Three bosons on a ring with two barriers

Three bosons (ħ = m = 1) move in the continuum on a ring of circumference 4, with −2 ≤ x ≤ 2, in the potential v(x) = 0.2χ[−1.25, −0.75] + 2χ[0.5, 1.5], where χ is 1 on its interval and 0 elsewhere. They have the Rydberg-dressed repulsion w(r) = 1/[1 + r⁶] along the chord r = (4/π)|sin(πΔx/4)|. E is the lowest level without flux. What does a flux Φ of half a quantum do?

Bounds, including those on w and one-particle levels, are rounded outwards (lower ones down, upper ones up). Tabulated gaps come from the printed numbers.

The lowest one-particle levels are:
Φ | orbital | free wavenumber | energy to first order in v | certified at least
0 | 1 | 0 | 0 + 0.525 | 0.304
0 | 2, 3 | ±(1/2)π | 1.234 + 0.525 ± 0.341 | 1.385, 2.151
½ | 1, 2 | ±(1/4)π | 0.308 + 0.525 ± 0.426 | 0.399, 0.999
Dropping w gives E ≥ 3 × 0.304 = 0.912, and w ≥ w(4/π) ≥ 0.190 for each of three pairs raises that to 1.482.

A preliminary trial state gives E ≤ 2.86. Bazley's inequality w ≥ P[P(w + c)⁻¹P]⁻¹P − c holds for any projection P and shift c > 0. If P keeps the orbital products with energy under the cutoff 2.86 + 3c, all others stay at or above 2.86, and a finite matrix gives the bound. Projected singly, the pairs in the orbitals (1,1,1), even or odd under exchange, would trade means for harmonic means:
pair | number | ⟨w⟩ | 1/⟨1/(w + 0.05)⟩ − 0.05
(1,1) even | 3 | 0.696 | 0.513
First order is about 0.912 + 3 × 0.696 ≈ 3.000. The cutoff 3.01 keeps three states and gives 2.505. The best trial state's main configurations in the first eight orbitals have these uncertified weights.
orbitals | energy | in that matrix's lowest state | in the best trial state
(1,1,1) | 3 × 0.304 = 0.912 | 0.9509 | 0.9391
(1,1,3) | 2 × 0.304 + 2.151 = 2.759 | 0.0491 | 0.0310
(1,2,2) | 0.304 + 2 × 1.385 = 3.074 | left out | 0.0262
(1,3,3) | 0.304 + 2 × 2.151 = 4.606 | left out | 0.0035
all others | – | under 0.0005 | 0.0002

Rayleigh–Ritz gives upper bounds, and gaps are relative to w's effect, 1.94.
c | cutoff | states | lower | upper | gap | time
0.05 | 3.01 | 3 | 2.50 | 2.94 | 23% | 20 ms
1 | 5.86 | 9 | 2.8474 | 2.8564 | 0.46% | 30 ms
3 | 11.86 | 25 | 2.8534 | 2.8551 | 0.088% | 30 ms
7 | 23.86 | 78 | 2.85465 | 2.85477 | 0.0062% | 30 ms
15 | 47.86 | 205 | 2.854687 | 2.854754 | 0.0035% | 50 ms
30 | 92.86 | 530 | 2.854693 | 2.854752 | 0.0030% | 0.24 s
So 2.854693 ≤ E ≤ 2.854752. Even without w, the enclosures of the orbital energies would leave a gap of 4.2×10⁻⁵. The trial state has ⟨Σw⟩ ≈ 1.81 and largest natural occupations 2.935, 0.053, 0.012, under 0.001.

The same method encloses the other state.
state | bound without w | main orbitals and weight | lower | upper | minus E
lowest level at Φ = ½ | 1.197 | (1,1,1), 91% | 3.295144 | 3.295182 | [0.440392, 0.440489]
The flux raises the ground state by between 0.440392 and 0.440489.

Other repulsions give:
w | ground state at Φ = 0 | at Φ = ½ | shift
0.1/[1 + r⁶] | [1.12060, 1.12066] | [1.42130, 1.42134] | [0.30064, 0.30074]
0.25/[1 + r⁶] | [1.42553, 1.42559] | [1.75186, 1.75190] | [0.32627, 0.32637]
0.5/[1 + r⁶] | [1.91869, 1.91875] | [2.28661, 2.28665] | [0.36786, 0.36796]
1.5/[1 + r⁶] | [3.73690, 3.73697] | [4.23081, 4.23087] | [0.49384, 0.49397]